Ising model on the tetragonal hyperhoneycomb net, with J₁, J₁′, J₂, W and h

The infinite tetragonal hyperhoneycomb net has sites (0,1,−1), (0,0,0), (0,0,2), (1,0,3), repeated with periods (2,0,0), (0,2,0) and (1,1,6), with metric R² = 3x² + 3y² + z². Each site has a spin σ = ±1, and H = Σ J σᵢσⱼ + Σ W σᵢσⱼσₖ − Σ h σᵢ, counting each pair once, with couplings labelled by symmetry class. W acts on every image of the triangle (0,1,−1), (0,0,0), (0,2,0) (1 per site).

class | R² | example | pairs per site
1 | 4 | (0,1,−1) to (0,0,0), Δz = ±1 | 1
1′ | 4 | (0,0,0) to (0,0,2), Δz = ±2 | 1/2
2 | 12 | (0,0,0) to (1,0,3), Δz = ±3 | 2

Bound the ground-state energy per site, E₀, for (J₁, J₁′, J₂, W, h) = (4, 3, 2, −1, 11), (5, 4, 1, 1, 9) and (5, 5, −1, −1, 2).

With spatial averages M = ⟨σ⟩, C = ⟨σᵢσⱼ⟩ and T = ⟨σᵢσⱼσₖ⟩, the energy per site is E = J₁C₁ + (1/2)J₁′C₁′ + 2J₂C₂ + WT − hM. An inequality that holds in every state of a small cluster can be averaged over all the cluster's symmetry images. That makes it a linear constraint on these moments in any configuration, periodic or not. Below, a, b, c, … are the values on a cluster's sites, in order, and brackets give the classes of their pairs. Each step adds a constraint that the last optimum violates, and minimizes E again. The steps were picked from a wider search, with the final certificate known.

For (4, 3, 2, −1, 11), E = −11M + 4C₁ + (3/2)C₁′ + 4C₂ − T. Term by term, E ≥ −43/2 at the moments (M, C₁, C₁′, C₂, T) = (1, −1, −1, −1, 1).
On the pair a (0,0,0), b (1,0,3) [in class 2], L₁ = ⟨(1−a)(1−b)⟩ = 1 − 2M + C₂ ≥ 0. It was −2 at the last optimum; now linear programming gives E ≥ −27/2 at (1, −1, −1, 1, 1).
On (0,0,0), (0,0,2) [in class 1′], L₂ = ⟨(1−a)(1−b)⟩ = 1 − 2M + C₁′ ≥ 0. It was −2; now E ≥ −21/2 at (1, −1, 1, 1, 1).
On (0,1,−1), (0,0,0) [in class 1], L₃ = ⟨(1−a)(1−b)⟩ = 1 − 2M + C₁ ≥ 0. It was −2, but (0, −1, −1, −1, 1) still reaches −21/2.
On the triangle a (0,1,−1), b (0,0,0), c (0,0,2) [ab in class 1; bc in 1′; ac in 2], ⟨(a+b+c)²⟩ = 3 + 2C₁ + 2C₁′ + 2C₂ ≥ 1, as the sum is odd, so L₄ = 1 + C₁ + C₁′ + C₂ ≥ 0. It was −2; now E ≥ −47/6 at (1/3, −1/3, −1/3, −1/3, 1).
On (0,1,−1), (0,0,0), (0,2,0), add these lines, whose means follow the arrows:
  −(b + c) → −2M
  ab + ac → 2C₁
  −2abc → −2T
Over 2³ states the least sum is −2, so L₅ = 1 − M + C₁ − T ≥ 0. It was −2/3; now E ≥ −43/6 at (1/3, −1/3, −1/3, −1/3, 1/3).
The certificate is E + 43/6 = (17/6)L₁ + (1/3)L₂ + (11/6)L₃ + (7/6)L₄ + L₅, in which no term is negative. From above, a search of periodic cells suggests σ = −1 only where z ≡ 0, 5 mod 9 (12-site cell). Per cell 8 of 12, 4 of 6 and 16 of 24 pairs are antiparallel, which matches the optimum, so E₀ = −43/6.
Relative to the ordering energy (a uniformly random configuration’s energy minus this one’s), 43/6, the gap went 200%, 88%, 47%, 47%, 9.3%, 0, and dropping one constraint reopens it to 47% (L₁), 4.7% (L₂), 26% (L₃), 33% (L₄) or 9.3% (L₅). For general couplings the multipliers are (8J₂ + h − 2J₁ − J₁′ − W)/6 on L₁, (2J₁′ + h − 2J₁ − 4J₂ − W)/6 on L₂, (4J₁ − J₁′ − 4J₂ + 5W + h)/6 on L₃, (2J₁ + J₁′ + 4J₂ + W − h)/6 on L₄ and −W on L₅. Varying h alone, the proof holds for 9 ≤ h ≤ 18. Below 9 the structure is beaten by σ = −1 only where z ≡ 0 mod 2 (4-site cell), with moments (0, −1, 1, −1, 0). Above 18 it is beaten by σ = +1 everywhere, with moments (1, 1, 1, 1, 1).

For (5, 4, 1, 1, 9), E = −9M + 5C₁ + 2C₁′ + 2C₂ + T. With L₁ to L₅, E ≥ −7 at (1/3, −1/3, −1/3, −1/3, −1).
On the centred triangle a (0,−1,−1), b (0,1,−1), c (0,0,0), d (0,0,2), add:
  −(a + b) − 2(c + d) → −6M
  ac + bc → 2C₁
  2cd → 2C₁′
  2(ad + bd) → 4C₂
  2abc → 2T
Over 2⁴ states the least sum is −4, so L₆ = 2 − 3M + C₁ + C₁′ + 2C₂ + T ≥ 0. It was −4/3; now E ≥ −45/7 at (1/7, −5/7, −5/7, 3/7, −1).
On the sites of L₅, add:
  b + c → 2M
  ab + ac → 2C₁
  2abc → 2T
Over 2³ states the least sum is −2, so L₇ = 1 + M + C₁ + T ≥ 0. It was −4/7; now E ≥ −31/5 at (1/5, −3/5, −3/5, 1/5, −3/5).
The certificate is E + 31/5 = (3/5)L₂ + (16/5)L₃ + (4/5)L₄ + (3/5)L₆ + (2/5)L₇. Take σ = −1 only where 4x + 2y + 5z ≡ 0, 1, 2, 5, 7, 14, 16, 19 mod 20 (20-site cell). Per cell 16 of 20, 8 of 10 and 16 of 40 pairs are antiparallel, which matches the optimum, so E₀ = −31/5.
Relative to the ordering energy, 31/5, the gap went 13%, 3.7%, 0, and dropping one constraint reopens it to 4.8% (L₂), 77% (L₃), 13% (L₄), 13% (L₆) or 3.7% (L₇). As C₁ = −3/5 − (1/5)L₂ + (3/5)L₃ + (2/5)L₄ − (1/5)L₆ + (1/5)L₇, any configuration within ε of E₀ has −3/5 − (1/3)ε ≤ C₁ ≤ −3/5 + (1/2)ε.

For (5, 5, −1, −1, 2), E = −2M + 5C₁ + (5/2)C₁′ − 2C₂ − T. With L₁ to L₇, E ≥ −19/2 at (0, −1, −1, 1, 0).
The certificate is E + 19/2 = (1/2)L₂ + L₅ + 4(1 + C₁) + 2(1 + C₁′) + 2(1 − C₂). Take σ = −1 only where z ≡ 0 mod 3 (4-site cell). Per cell 4 of 4, 2 of 2 and 0 of 8 pairs are antiparallel, which matches the optimum, so E₀ = −19/2.
Relative to the ordering energy, 19/2, dropping one constraint reopens the gap to 11% (L₅). Dropping just L₂ costs nothing. For general couplings the multipliers are (W + h)/2 on L₂, −W on L₅, J₁ + W on (1 + C₁), (J₁′ − W − h)/2 on (1 + C₁′) and −2J₂ on (1 − C₂). Varying W alone, the proof holds for −2 ≤ W ≤ 0.

The searches whose results were kept took 0.5 s.